A sum of squares for a compass model in a field on an infinite chain with third-neighbour bonds

Each site has a spin ½ with Pauli matrices X, Y, Z, and a string is a product of these. H is the sum of h over all shifts of the site numbers. Enclose the ground-state energy per site, e₀, for
  (a) h = −2X₁X₂ − 2Z₁Z₄ − X₁
  (b) h = −4Z₁Z₂ − X₁X₄ − X₁
  (c) h = 3Z₁Z₂ − 3X₁X₄ − X₁ − 2Z₁

Bounds are rounded outwards (lower ones down, upper ones up). Unless stated otherwise, percentages come from the rounded numbers as printed.

(a) Giving each term its own lowest eigenvalue, e₀ ≥ −5. The aim is to write the energy as a constant plus squares A†A, whose means cannot be negative. H is unchanged by shifts. Average the ground state over them, and write ≃ between operators that then have equal means. In A†A, two strings with real coefficients leave a cross term only if they commute, and a relative factor i reverses that. Take
  A₁ = 6 − 3Z₁Z₄ − 3X₄X₅ − 3X₄ − iZ₂Y₅
    A₁†A₁ = 64 − 36Z₁Z₄ − 36X₄X₅ − 36X₄ + 18X₅ − 6Z₂X₄Z₅ ≃ 64 − 36Z₁Z₄ − 36X₁X₂ − 18X₁ − 6Z₁X₃Z₄
  A₂ = 3 − 4Z₁Z₄ − 2X₄ + 3iZ₁X₃Y₄
    A₂†A₂ = 38 − 24Z₁Z₄ − 12X₄ − 24X₃X₄ + 12Z₁X₃Z₄ ≃ 38 − 24Z₁Z₄ − 12X₁ − 24X₁X₂ + 12Z₁X₃Z₄
Let W = 2A₁†A₁ + A₂†A₂, and compare it with the energy term by term:
operator | coefficient in W | in 48h
X₁X₂ | 2·(−36) − 24 = −96 | −96
Z₁Z₄ | 2·(−36) − 24 = −96 | −96
X₁ | 2·(−18) − 12 = −48 | −48
Z₁X₃Z₄ | 2·(−6) + 12 = 0 | 0
1 | 2·64 + 38 = 166 | 0
So 48h ≃ W − 166. As ⟨W⟩ ≥ 0, e₀ ≥ −83/24 ≥ −3.4584.

For an upper bound, start from the state with X₁ = X₂ = 1, repeated every two sites. With c = cos θ and s = sin θ, U = exp(iθG/2) has U†PU = cP + i·sPG if P anticommutes with G. Apply U, with all its repeats, in turn for
  G = Z₂Y₅, c₁ = 40/41, s₁ = 9/41
  G = Z₁Y₄, c₂ = 40/41, s₂ = 9/41
Only products of the fixed strings have nonzero means in the starting state, so ⟨X₁X₂⟩ = ⟨X₂X₃⟩ = c₁²c₂² = 2560000/2825761, ⟨Z₁Z₄⟩ = c₁s₂ = 360/1681, ⟨X₁⟩ = ⟨X₂⟩ = c₁c₂ = 1600/1681, ⟨Z₂Z₅⟩ = s₁c₂ = 360/1681. The terms of h and of its shift by 1 give e₀ ≤ [−2·(2560000/2825761) − 2·(360/1681) − 1600/1681 − 2·(2560000/2825761) − 2·(360/1681) − 1600/1681]/2 ≤ −3.1920.

Hence −3.4584 ≤ e₀ ≤ −3.1920, a gap of 8.3% of the trial energy's depth below the spectrum's mean (at 0). A ring of 12 sites gives −3.219 (uncertified). Of the unrounded lower bound's slack in that ring, in shares rounded to add up, the squares in turn hold 82%, 18%.

(b) Term by term, e₀ ≥ −6. Average as before. Take
  A₁ = Z₂Z₃ + iZ₁Y₂ − iY₂Z₃ − Z₃Z₅
    A₁†A₁ = 4 + 2Z₁X₂Z₃ − 2X₂ − 2Z₂Z₅ − 2Z₁Z₃ ≃ 4 + 2Z₁X₂Z₃ − 2X₁ − 2Z₁Z₄ − 2Z₁Z₃
  A₂ = 9 − 4Z₁Z₂ − 4Z₂Z₃ − 2X₂X₅ − 2X₂ + iY₃Z₄ − Z₂Z₄
    A₂†A₂ = 123 − 72Z₁Z₂ − 72Z₂Z₃ − 36X₂X₅ − 36X₂ − 18Z₂Z₄ + 32Z₁Z₃ + 8Z₁Z₄ − 8Z₂X₃Z₄ + 8Z₃Z₄ + 8X₅ ≃ 123 − 136Z₁Z₂ − 36X₁X₄ − 28X₁ + 14Z₁Z₃ + 8Z₁Z₄ − 8Z₁X₂Z₃
Let W = 4A₁†A₁ + A₂†A₂:
operator | in W | in 36h
Z₁Z₂ | −136 | −144
X₁X₄ | −36 | −36
X₁ | 4·(−2) − 28 = −36 | −36
Z₁X₂Z₃ | 4·2 − 8 = 0 | 0
Z₁Z₄ | 4·(−2) + 8 = 0 | 0
Z₁Z₃ | 4·(−2) + 14 = 6 | 0
1 | 4·4 + 123 = 139 | 0
So 36h ≃ W − 139 − 8Z₁Z₂ − 6Z₁Z₃. As ⟨W⟩ ≥ 0 and no string's mean exceeds 1 in size, e₀ ≥ (−139 − 8 − 6)/36 = −17/4 = −4.25.

For an upper bound, take these blocks side by side (unnormalized, with Z = 1 on ↑), repeated every two sites:
  7|↑⟩ + |↓⟩ on site 1, with ⟨X₁⟩ = 7/25, ⟨Z₁⟩ = 24/25
  7|↑⟩ + |↓⟩ on site 2, with ⟨X₂⟩ = 7/25, ⟨Z₂⟩ = 24/25
A term's mean is the product of its parts' means in the blocks. The terms of h and of its shift by 1 give e₀ ≤ [−4·(24/25)·(24/25) − (7/25)·(7/25) − 7/25 − 4·(24/25)·(24/25) − (7/25)·(7/25) − 7/25]/2 = −4.0448.

Hence −4.25 ≤ e₀ ≤ −4.0448, a gap of 5.1% of the trial energy's depth below the spectrum's mean (at 0). A ring of 12 sites gives −4.114. The squares hold 9%, 81%, and the leftover terms 10%.

(c) Term by term, e₀ ≥ −9. Average as before. Take
  A₁ = 11 + 2Z₁Z₂ + 5Z₂Z₃ − 6X₂X₅ − 4X₂ − 3Z₂ − Z₂Z₄
    A₁² = 212 + 44Z₁Z₂ + 110Z₂Z₃ − 132X₂X₅ − 88X₂ − 66Z₂ − 22Z₂Z₄ + 20Z₁Z₃ − 12Z₁ − 4Z₁Z₄ − 30Z₃ − 10Z₃Z₄ + 48X₅ + 6Z₄ ≃ 212 + 144Z₁Z₂ − 132X₁X₄ − 40X₁ − 102Z₁ − 2Z₁Z₃ − 4Z₁Z₄
Let W = A₁²:
operator | in W | in 48h
Z₁Z₂ | 144 | 144
X₁X₄ | −132 | −144
X₁ | −40 | −48
Z₁ | −102 | −96
Z₁Z₃ | −2 | 0
Z₁Z₄ | −4 | 0
1 | 212 | 0
So 48h ≃ W − 212 − 12X₁X₄ − 8X₁ + 6Z₁ + 2Z₁Z₃ + 4Z₁Z₄. Thus e₀ ≥ (−212 − 12 − 8 − 6 − 2 − 4)/48 = −61/12 ≥ −5.0834.

For an upper bound, take the state, repeated every two sites:
  3|↑↑⟩ + 3|↑↓⟩ + 3|↓↑⟩ + 2|↓↓⟩ on sites 2 and 3, with ⟨X₂⟩ = ⟨X₃⟩ = 30/31, ⟨Z₂⟩ = ⟨Z₃⟩ = 5/31, ⟨Z₂Z₃⟩ = −5/31
The terms of h and of its shift by 1 give e₀ ≤ [3·(5/31)·(5/31) − 3·(30/31)·(30/31) − 30/31 − 2·(5/31) + 3·(−5/31) − 3·(30/31)·(30/31) − 30/31 − 2·(5/31)]/2 = −4135/961 ≤ −4.3028.

Hence −5.0834 ≤ e₀ ≤ −4.3028, a gap of 18% of the trial energy's depth below the spectrum's mean (at 0). A ring of 12 sites gives −4.470.